Anticommuting sets for the transverse-field Ising model on a graph of six sites and seven bonds

Each site has a spin ½ with Pauli matrices X, Y, Z, and a string is a product of these. Enclose the lowest eigenvalue E₀ of
  (a) H = −2Z₁Z₂ − 2Z₁Z₃ − 2Z₂Z₃ − Z₃Z₄ − 2Z₃Z₅ − 2Z₄Z₅ − 2Z₅Z₆ − 3X₁ − 3X₂ − 2X₃ − X₄ − 3X₅ − 3X₆
  (b) H = −2Z₁Z₂ + Z₁Z₃ + Z₂Z₃ + Z₃Z₄ + Z₃Z₅ − 2Z₄Z₅ + Z₅Z₆ − X₁ − X₂ − X₃ − 2X₄ − 2X₅ − X₆

Bounds are rounded outwards (lower ones down, upper ones up). Percentages come from the rounded numbers as printed.

(a) Giving each term its own lowest eigenvalue, E₀ ≥ −28. These terms anticommute:
  Z₁Z₂ with X₁, X₂
  Z₁Z₃ with X₁, X₃
  Z₂Z₃ with X₂, X₃
  Z₃Z₄ with X₃, X₄
  Z₃Z₅ with X₃, X₅
  Z₄Z₅ with X₄, X₅
  Z₅Z₆ with X₅, X₆
A sum Σ aP of mutually anticommuting strings squares to Σ a², so it is at least −√(Σ a²). Splitting the terms into such groups,
  −3X₁ − 2Z₁Z₂ ≥ −√(9 + 4) = −√13
  −3X₂ − 2Z₂Z₃ ≥ −√(9 + 4) = −√13
  −2X₃ − 2Z₁Z₃ ≥ −√(4 + 4) = −2√2
  −X₄ − 2Z₄Z₅ ≥ −√(1 + 4) = −√5
  −3X₅ − 2Z₃Z₅ ≥ −√(9 + 4) = −√13
  −3X₆ − 2Z₅Z₆ ≥ −√(9 + 4) = −√13
  −Z₃Z₄ ≥ −1
and E₀ ≥ −1 − 2√2 − √5 − 4√13 ≥ −20.4868.

Putting a = ⟨P⟩ gives Σ⟨P⟩² ≤ 1 on any such set. These inequalities can be added with weights, even where the sets overlap. The weighted sets
  3 × {Z₁Z₂, X₁}
  2 × {Z₁Z₂, X₂}
  4 × {Z₁Z₃, X₁}
  1 × {Z₁Z₃, X₃}
  5 × {Z₂Z₃, X₂}
  3 × {Z₃Z₄, X₃}
  1 × {Z₃Z₅, X₃}
  4 × {Z₃Z₅, X₅}
  2 × {Z₄Z₅, X₄}
  3 × {Z₄Z₅, X₅}
  6 × {Z₅Z₆, X₆}
add up to 5⟨Z₁Z₂⟩² + 5⟨Z₁Z₃⟩² + 5⟨Z₂Z₃⟩² + 3⟨Z₃Z₄⟩² + 5⟨Z₃Z₅⟩² + 5⟨Z₄Z₅⟩² + 6⟨Z₅Z₆⟩² + 7⟨X₁⟩² + 7⟨X₂⟩² + 5⟨X₃⟩² + 2⟨X₄⟩² + 7⟨X₅⟩² + 6⟨X₆⟩² ≤ 34. By Cauchy–Schwarz, with each squared coupling divided by its coefficient in that sum,
  ⟨H⟩² ≤ 34·(4/5 + 4/5 + 4/5 + 1/3 + 4/5 + 4/5 + 4/6 + 9/7 + 9/7 + 4/5 + 1/2 + 9/7 + 9/6) = 13872/35,
so E₀ ≥ −19.9084.

For an upper bound, take these blocks side by side (unnormalized, with Z = 1 on ↑):
  7|↑↑↑⟩ + |↑↑↓⟩ + 3|↑↓↑⟩ + |↑↓↓⟩ + 3|↓↑↑⟩ + |↓↑↓⟩ + 2|↓↓↑⟩ + |↓↓↓⟩ on sites 1, 2 and 3, with ⟨X₁⟩ = ⟨X₂⟩ = 58/75, ⟨X₃⟩ = 2/5, ⟨Z₃⟩ = 67/75, ⟨Z₁Z₂⟩ = 7/15, ⟨Z₁Z₃⟩ = ⟨Z₂Z₃⟩ = 3/5
  7|↑↑↑⟩ + 4|↑↑↓⟩ + 2|↑↓↑⟩ + 2|↑↓↓⟩ + |↓↑↑⟩ + |↓↑↓⟩ + |↓↓↑⟩ + |↓↓↓⟩ on sites 4, 5 and 6, with ⟨X₄⟩ = 30/77, ⟨Z₄⟩ = 69/77, ⟨X₅⟩ = 48/77, ⟨Z₅⟩ = ⟨Z₄Z₅⟩ = 57/77, ⟨X₆⟩ = 68/77, ⟨Z₅Z₆⟩ = 3/7
A term's mean is the product of its parts' means in the blocks. This gives ⟨H⟩ = −2·(7/15) − 2·(3/5) − 2·(3/5) − (67/75)·(69/77) − 2·(67/75)·(57/77) − 2·(57/77) − 2·(3/7) − 3·(58/75) − 3·(58/75) − 2·(2/5) − 30/77 − 3·(48/77) − 3·(68/77) ≤ −18.1432.

Hence −19.9084 ≤ E₀ ≤ −18.1432, a gap of 9.7% of the trial energy's depth below the spectrum's mean (at 0). Numerically (uncertified) E₀ ≈ −18.5322, so the lower bound has 78% of the slack. In the numerical ground state the sets have Σ⟨P⟩² ≈ 0.85, 0.85, 0.93, 0.65, 0.93, 0.79, 0.71, 0.86, 0.83, 0.89, 0.98. Equality in the bound would need, among other things, ⟨X₃⟩ ≈ 0.68, ⟨Z₅Z₆⟩ ≈ 0.57 and ⟨Z₁Z₂⟩ ≈ 0.68, where that state has 0.52, 0.42 and 0.54.

(b) Term by term, E₀ ≥ −17. Grouping the terms,
  −X₁ − 2Z₁Z₂ ≥ −√(1 + 4) = −√5
  −X₂ + Z₂Z₃ ≥ −√(1 + 1) = −√2
  −X₃ + Z₁Z₃ ≥ −√(1 + 1) = −√2
  −2X₄ + Z₃Z₄ ≥ −√(4 + 1) = −√5
  −2X₅ − 2Z₄Z₅ ≥ −√(4 + 4) = −2√2
  −X₆ + Z₅Z₆ ≥ −√(1 + 1) = −√2
  Z₃Z₅ ≥ −1
and E₀ ≥ −1 − 5√2 − 2√5 ≥ −12.5433.

The weighted sets
  5 × {Z₁Z₂, X₁}
  2 × {Z₁Z₂, X₂}
  4 × {Z₁Z₃, X₃}
  3 × {Z₂Z₃, X₂}
  1 × {Z₂Z₃, X₃}
  4 × {Z₃Z₄, X₄}
  4 × {Z₃Z₅, X₅}
  4 × {Z₄Z₅, X₄}
  4 × {Z₄Z₅, X₅}
  4 × {Z₅Z₆, X₆}
add up to 7⟨Z₁Z₂⟩² + 4⟨Z₁Z₃⟩² + 4⟨Z₂Z₃⟩² + 4⟨Z₃Z₄⟩² + 4⟨Z₃Z₅⟩² + 8⟨Z₄Z₅⟩² + 4⟨Z₅Z₆⟩² + 5⟨X₁⟩² + 5⟨X₂⟩² + 5⟨X₃⟩² + 8⟨X₄⟩² + 8⟨X₅⟩² + 4⟨X₆⟩² ≤ 35. By Cauchy–Schwarz,
  ⟨H⟩² ≤ 35·(4/7 + 1/4 + 1/4 + 1/4 + 1/4 + 4/8 + 1/4 + 1/5 + 1/5 + 1/5 + 4/8 + 4/8 + 1/4) = 146,
so E₀ ≥ −√146 ≥ −12.0831.

For an upper bound, take these blocks side by side:
  6|↑↑⟩ + |↑↓⟩ + |↓↑⟩ on sites 1 and 2, with ⟨X₁⟩ = ⟨X₂⟩ = 6/19, ⟨Z₁⟩ = ⟨Z₂⟩ = 18/19, ⟨Z₁Z₂⟩ = 17/19
  |↑⟩ + 6|↓⟩ on site 3, with ⟨X₃⟩ = 12/37, ⟨Z₃⟩ = −35/37
  6|↑↑⟩ + 2|↑↓⟩ + 2|↓↑⟩ + |↓↓⟩ on sites 4 and 5, with ⟨X₄⟩ = ⟨X₅⟩ = 28/45, ⟨Z₄⟩ = ⟨Z₅⟩ = 7/9, ⟨Z₄Z₅⟩ = 29/45
  |↑⟩ + 2|↓⟩ on site 6, with ⟨X₆⟩ = 4/5, ⟨Z₆⟩ = −3/5
This gives ⟨H⟩ = −2·(17/19) + (18/19)·(−35/37) + (18/19)·(−35/37) + (−35/37)·(7/9) + (−35/37)·(7/9) − 2·(29/45) + (7/9)·(−3/5) − 6/19 − 6/19 − 12/37 − 2·(28/45) − 2·(28/45) − 4/5 ≤ −11.0536.

Hence −12.0831 ≤ E₀ ≤ −11.0536, a gap of 9.3% of the trial energy's depth below the spectrum's mean (at 0). Numerically E₀ ≈ −11.2482, so the lower bound has 81% of the slack. In the ground state the sets have Σ⟨P⟩² ≈ 0.92, 0.92, 0.86, 0.89, 0.86, 0.91, 0.88, 0.88, 0.81, 0.94. Equality in the bound would need, among other things, ⟨Z₅Z₆⟩ ≈ −0.72, ⟨X₅⟩ ≈ 0.72 and ⟨X₃⟩ ≈ 0.58, where that state has −0.50, 0.63 and 0.40.